A one-dimensional cluster A₄B with contact forces

The real line holds four bosons A of mass 1 and one particle B of mass 9. H = Σpᵢ²/2mᵢ + Σgᵢⱼδ(xᵢ − xⱼ) over ten pairs (ħ = 1), where g(AA) = −2 and g(AB) = −1. Is A₄B stable, and where is the bottom E of its spectrum?

Decimal bounds, including those on the margin of stability, are rounded outwards (lower ones down, upper ones up). Percentages come from the printed bounds.

A pair of reduced mass μ has the cusp exp(−κ|x|), with κ = −μg: κ(AA) = 2 × 1/2 = 1 and κ(AB) = 1 × 9/10 = 9/10. So A₂ is bound at −½ × 1 × 2 = −1 and AB is bound at −½ × 9/10 × 1 = −9/20.

Hall–Post: the internal kinetic energy is the sum of the pairs' relative ones with weights (mᵢ + mⱼ)/13, and each weight divides that pair's energy. That gives E ≥ −6 × 1/(2/13) − 4 × (9/20)/(10/13) = −2067/50 = −41.3400.

Barta: E is at least the least Hψ/ψ of any positive ψ. The product ψ of the ten cusps cancels every δ, and decays in each gap at the rate a = Σκ of the pairs spanning it. With vᵢ = −∂ᵢ ln ψ/mᵢ, the three orderings up to reflection have
ordering | a | v | Hψ/ψ = −Σ½mv² | probability
AAAAB | 39/10, 29/5, 57/10, 18/5 | −39/10, −19/10, 1/10, 21/10, 2/5 | −1521/200 − 361/200 − 1/200 − 441/200 − 18/25 = −617/50 | 377/896
AAABA | 39/10, 29/5, 57/10, 39/10 | −39/10, −19/10, 1/10, 1/5, 39/10 | −1521/200 − 361/200 − 1/200 − 9/50 − 1521/200 = −86/5 | 87/224
AABAA | 39/10, 29/5, 29/5, 39/10 | −39/10, −19/10, 0, 19/10, 39/10 | −1521/200 − 361/200 − 361/200 − 1521/200 = −941/50 | 171/896
The least value, in AABAA, proves E ≥ −941/50 = −18.8200. The probabilities go as 1/Πa, halved for AABAA with no separate mirror image, and averaging gives E ≤ −433/28 ≤ −15.4642.

The v need not be a gradient. Squaring ∂ᵢ + mᵢvᵢ proves E ≥ −max Σ½mv² whenever the separation speeds of two neighbours, before and after their exchange, add up to at least −2g: 4 for AA and 2 for AB. The optimum rounds to this, with v reversed and negated in mirror images.
ordering | v | Σ½mv²
AAAAB | −4.43, −2.43, −0.43, 1.57, 0.64 | 15.933
AAABA | −4.04, −2.04, −0.04, 0.32, 3.25 | 15.98445
AABAA | −3.64, −1.64, 0, 1.64, 3.64 | 15.9392
In AAABA, for instance, AA has 2 × 2 = 4, AB has 0.36 + 1.64 = 2 with AABAA and BA has 2.93 − 0.93 = 2 with AAAAB. Hence E ≥ −15.98445.

For an upper bound, let the rate in a gap depend freely on the two groups that it separates: a = 3.8 for A–A₃B, 4.8 for B–A₄, 5.9 for A₂–A₂B and 6.2 for AB–A₃.
ordering | probability, rounded to sum to 1 | v | Σ½mv² | contacts Σga
AAAAB | 0.3417 | −3.8, −2.1, −0.3, 1.4, 8/15 | 11.73 | −7.6 − 11.8 − 12.4 − 4.8 = −36.6
AAABA | 0.4316 | −3.8, −2.1, −0.3, 4/15, 3.8 | 17.01 | −7.6 − 11.8 − 6.2 − 3.8 = −29.4
AABAA | 0.2267 | −3.8, −2.1, 0, 2.1, 3.8 | 18.85 | −7.6 − 5.9 − 5.9 − 7.6 = −27
The unrounded entries give E ≤ −15.6925, and sums of 3, 8 and 24 such functions, with identical particles told apart and then symmetrized, give −15.7900, −15.8236 and −15.8408 (9.0 s).

Against E ≤ −15.8408, relative gaps are 161% for Hall–Post, 19% for Barta and 0.74% for the unrounded v, whose bound is −15.9587 (30 ms). Uncertified, the optimum's multipliers (and the trial state) give probability 0.467 (0.450) to AAABA, 0.263 (0.301) to AAAAB and 0.270 (0.249) to AABAA, while ⟨δ⟩ is 1.93 (1.92) for AA and 2.18 (2.17) for AB.

The same bound on the fragments gives thresholds of −10 for B + A₄, at least −7.4195 for A + A₃B, −89/20 for AB + A₃ and at least −3.5855 for A₂ + A₂B. So A₄B is stable, by at least 5.8408 and at most 5.9587, against B + A₄.